BeHe₃⁹⁺ as a centred triangle: a two-sided bound from Temple's inequality, with the next level bounded by Sturmians

An electron moves around these fixed nuclei, with positions (x, y, z) in bohr:
  1: charge 4 at (0, 0, 0)
  2: charge 2 at (0.8, 0, 0)
  3: charge 2 at (−0.4, 0.693, 0)
  4: charge 2 at (−0.4, −0.693, 0)
E is the ground-state energy. In atomic units, without the constant repulsion between the nuclei, H = −∇²/2 + V, where V is the sum over the nuclei of −(charge)/(distance from the nucleus). Write Δ for ∇².
A variational calculation with many Gaussians gives E ≈ −15.515 (computed). It guides the search, but the proof does not rely on it. The task is to bound E from both sides, without a basis set. Proved bounds are rounded outwards at each step, and the window comes from the printed bounds.

Let E₁ be the next level among states that are even in y and z, as the lowest one is. On these states (H − E)(H − E₁) ≥ 0, as no level lies between. For a trial state with mean ⟨H⟩ < E₁ and variance σ² = ⟨H²⟩ − ⟨H⟩², that gives
  ⟨H⟩ − σ²/(E₁ − ⟨H⟩) ≤ E ≤ ⟨H⟩ (Temple's inequality).
E₁ may be replaced by a proved lower bound that is still above ⟨H⟩, but not by a variational estimate, which is too high. So first bound E₁ from below.

Let T = (k² − ∇²)/2. By the Birman–Schwinger principle, H has as many levels below −k²/2 as −kT⁻¹V has eigenvalues above k. For one nucleus of charge Z, that operator's eigenvalues are Z/n, and its eigenfunctions are the Sturmians of shell n, which are hydrogen-like orbitals that all have the exponent k. Keep the shells n ≤ N on each nucleus, and raise its other eigenvalues to Z/(N + 1). In the inner product ⟨f|T|g⟩, that gives
  −kT⁻¹V ≤ C + F,
where the number C is the sum of Z/(N + 1) over the nuclei, and F is the sum of Z(1/n − 1/(N + 1)) times the projection on each shell that is kept. F has finite rank, so its eigenvalues are those of a small matrix of the Sturmians' overlaps. These are polynomials times exponentials, such as (1 + kR) exp(−kR) for two 1s Sturmians a distance R apart. If C plus F's second largest eigenvalue on these states is at most k, then E₁ ≥ −k²/2. Each step tries one more shell on each group of nuclei, up to N = 3, and keeps the best if it gains enough. Here are the smallest such k, rounded up, as shells are added, where N is listed for the groups of nuclei {1} and {2, 3, 4}:
  N | size of the matrix | C | k | F's two largest eigenvalues | −k²/2, rounded down
  1, 1 | 3 | 5.000 | 6 | 2.014, 0.998 | −18.0
  2, 1 | 5 | 4.333 | 5.44 | 2.690, 1.105 | −14.8
  1, 2 | 8 | 4.000 | 5.33 | 2.145, 1.327 | −14.3 (kept)
  2, 2 | 10 | 3.333 | 4.79 | 2.890, 1.450 | −11.5 (kept)
  1, 3 | 18 | 3.500 | 5 | 2.441, 1.497 | −12.5
  3, 2 | 14 | 3.000 | 4.69 | 3.243, 1.683 | −11.0
  2, 3 | 20 | 2.833 | 4.5 | 3.261, 1.665 | −10.2 (kept)
  3, 3 | 24 | 2.500 | 4.42 | 3.624, 1.920 | −9.8 (kept)
At k = 4.42, the condition was verified in interval arithmetic, which proves E₁ ≥ −9.8.

Terms that are alike share a coefficient, and are written as sums:
  Σ is over all the nuclei
  Σ_A is over nucleus 1
  Σ_B is over nuclei 2, 3 and 4
  Σ_K is over the pairs (1, 2), (1, 3) and (1, 4), 0.80 apart
Inside a sum, a is the electron's distance from the first nucleus and b from the second. So |∇a| = 1 and Δa = 2/a, and c = ∇a·∇b is the cosine of the angle between the directions to the two nuclei. Also r² = x² + y² + z².

Now take ψ = P, with P a combination of Slater-like functions, so that Hψ = VP − ΔP/2. The variance is the mean square of Hψ/ψ − ⟨H⟩, the deviation of the local energy. The tables of regions show where that is large, but do not steer the search. Each round scans a fixed list of functions, with exponents and constants sized from the variational calculation, skipping any that are nearly combinations of those in use. Of the candidates that do not raise ⟨H⟩ too far, it keeps the one that gives the least σ². The others shown are sampled afterwards, favouring a low σ² or ⟨H⟩ but leaving out near-ties with the one kept. These rounds are only computed, and the last state is then treated rigorously.

Using the computed E, draw an exponent at random near 0.9√(−2E), and round it. Start with equal orbitals on all the nuclei, P = Σ(exp(−5.2a)).
Then ⟨H⟩ ≈ −9.952 and σ² ≈ 200. Temple's correction is about 200/0.15 ≈ 1300.

Round 1. The variance comes from these regions:
  region | probability | share of σ² | mean deviation there
  within 0.2 of nucleus 1 | 8% | 2% | −3
  within 0.2 of nucleus 2, 3 or 4 | 22% | 84% | 17
  in between | 58% | 11% | −4
  over 0.5 from every nucleus | 12% | 3% | −7
Some of the candidates have these Laplacians:
  f = Σ_K(exp(−2.6a − 2.6b)), Δf = Σ_K((−5.2/a − 5.2/b + 13.52(1 + c)) exp(−2.6a − 2.6b)).
  f = Σ_A(exp(−5.2a)/(0.3 + a)), Δf = Σ_A((−10.4/(a(0.3 + a)) + 27.04/(0.3 + a) − 2/(a(0.3 + a)²) + 10.4/(0.3 + a)² + 2/(0.3 + a)³) exp(−5.2a)).
  f = Σ_K(exp(−4.16a − 1.04b)), Δf = Σ_K((−8.32/a − 2.08/b + 1.0816(17 + 8c)) exp(−4.16a − 1.04b)).
  f = z² exp(−10√(0.1 + r²)), Δf = (2 + 100r²z²/(0.1 + r²) + 10r²z²/((0.1 + r²)√(0.1 + r²)) − 70z²/√(0.1 + r²)) exp(−10√(0.1 + r²)).
With the coefficients that minimize σ² for each of the 61 candidates, the results include:
  function | its coefficient | ⟨H⟩ | σ²
  Σ_K(exp(−2.6a − 2.6b)) | 80 | −14.467 | 19.9
  Σ_A(exp(−5.2a)/(0.3 + a)) | no gain (meaning under about 1%)
  Σ_K(exp(−4.16a − 1.04b)) | 38 | −15.460 | 1.11
  z² exp(−10√(0.1 + r²)) | 200 | −10.721 | 183
Keep Σ_K(exp(−4.16a − 1.04b)). Rounded, P = Σ(exp(−5.2a)) + 40 Σ_K(exp(−4.16a − 1.04b)).
Then ⟨H⟩ ≈ −15.46 and σ² ≈ 1.1. Temple's correction is about 1.1/5.7 ≈ 0.19.

Round 2. The variance comes from these regions:
  region | probability | share of σ² | mean deviation there
  within 0.2 of nucleus 1 | 25% | 67% | 1.2
  within 0.2 of nucleus 2, 3 or 4 | 1% | 3% | −2.2
  in between | 63% | 19% | −0.3
  over 0.5 from every nucleus | 11% | 11% | −1.0
Some of the candidates have these Laplacians:
  f = Σ_K((a − b) exp(−5.2a)), Δf = Σ_K((2/a − 10.4(a − b)/a − 2/b + 10.4(c − 1) + 27.04(a − b)) exp(−5.2a)).
  f = Σ_K(exp(−5.2a)/(0.3 + b)), Δf = Σ_K((−10.4/(a(0.3 + b)) + 27.04/(0.3 + b) − 2/(b(0.3 + b)²) + 10.4c/(0.3 + b)² + 2/(0.3 + b)³) exp(−5.2a)).
  f = exp(−5.2√(0.3 + r²)), Δf = (27.04r²/(0.3 + r²) + 5.2r²/((0.3 + r²)√(0.3 + r²)) − 15.6/√(0.3 + r²)) exp(−5.2√(0.3 + r²)).
  f = Σ_K((a + b) exp(−2.6a − 2.6b)), Δf = Σ_K((2/a − 5.2(a + b)/a + 2/b − 5.2(a + b)/b − 10.4(1 + c) + 13.52(1 + c)(a + b)) exp(−2.6a − 2.6b)).
  f = Σ_A(a³ exp(−5.2a)), Δf = Σ_A((12a − 41.6a² + 27.04a³) exp(−5.2a)).
  f = Σ_B(exp(−5.2a)), Δf = Σ_B((27.04 − 10.4/a) exp(−5.2a)).
With the coefficients that minimize σ² for each of the 60 candidates, the results include:
  function | its coefficient | ⟨H⟩ | σ²
  Σ_K((a − b) exp(−5.2a)) | 1.8 | −15.4882 | 0.374
  Σ_K(exp(−5.2a)/(0.3 + b)) | −3.2 | −15.4977 | 0.253
  exp(−5.2√(0.3 + r²)) | 31 | −15.4992 | 0.214
  Σ_K((a + b) exp(−2.6a − 2.6b)) | 9.5 | −15.5121 | 0.0549
  Σ_A(a³ exp(−5.2a)) | 37 | −15.4954 | 0.797
  Σ_B(exp(−5.2a)) | −1.1 | −15.4928 | 0.325
Keep Σ_K((a + b) exp(−2.6a − 2.6b)). Rounded, P = Σ(exp(−5.2a)) + 32 Σ_K(exp(−4.16a − 1.04b)) + 10 Σ_K((a + b) exp(−2.6a − 2.6b)).
Then ⟨H⟩ ≈ −15.5117 and σ² ≈ 0.056. Temple's correction is about 0.056/5.7 ≈ 0.0098.

Round 3. The variance comes from these regions:
  region | probability | share of σ² | mean deviation there
  within 0.2 of nucleus 1 | 21% | 7% | 0.01
  within 0.2 of nucleus 2, 3 or 4 | 1% | 11% | −0.4
  in between | 63% | 56% | −0.02
  over 0.5 from every nucleus | 15% | 26% | 0.10
Some of the candidates have these Laplacians:
  f = Σ_K((b² − a²) exp(−15b)), Δf = Σ_K((30a²/b − 90b − 225a² + 60ac + 225b²) exp(−15b)).
  f = Σ_B(a² exp(−5.2a)), Δf = Σ_B((6 − 31.2a + 27.04a²) exp(−5.2a)).
  f = Σ_A(a² exp(−15a)), Δf = Σ_A((6 − 90a + 225a²) exp(−15a)).
  f = Σ_K(exp(−5.2b)/(0.3 + a)), Δf = Σ_K((−10.4/(b(0.3 + a)) + 27.04/(0.3 + a) − 2/(a(0.3 + a)²) + 10.4c/(0.3 + a)² + 2/(0.3 + a)³) exp(−5.2b)).
With the coefficients that minimize σ² for each of the 59 candidates, the results include:
  function | its coefficient | ⟨H⟩ | σ²
  Σ_K((b² − a²) exp(−15b)) | no gain
  Σ_B(a² exp(−5.2a)) | −4.3 | −15.5139 | 0.0368
  z² exp(−10√(0.1 + r²)) | 180 | −15.5133 | 0.0290
  Σ_A(a² exp(−15a)) | no gain
  exp(−5.2√(0.3 + r²)) | 8.1 | −15.5134 | 0.0452
  Σ_K(exp(−5.2b)/(0.3 + a)) | 4.4 | −15.5129 | 0.0466
Keep z² exp(−10√(0.1 + r²)). Rounded, P = Σ(exp(−5.2a)) + 32 Σ_K(exp(−4.16a − 1.04b)) + 9 Σ_K((a + b) exp(−2.6a − 2.6b)) + 200z² exp(−10√(0.1 + r²)).
Then ⟨H⟩ ≈ −15.5134 and σ² ≈ 0.029. Temple's correction is about 0.029/5.7 ≈ 0.0051.
One more round finds a smaller σ², but it is below the search's preset floor on σ², so that state is not kept, and the search stops.

For the last state kept, integration with interval arithmetic on boxes, with separate bounds at the nuclei and far away, gives −15.51385 ≤ ⟨H⟩ ≤ −15.51298 and σ² ≤ 0.0295. Temple's correction is at most 0.0295/5.71 ≤ 0.00517, which proves −15.51902 ≤ E ≤ −15.51298, a window of 0.0060.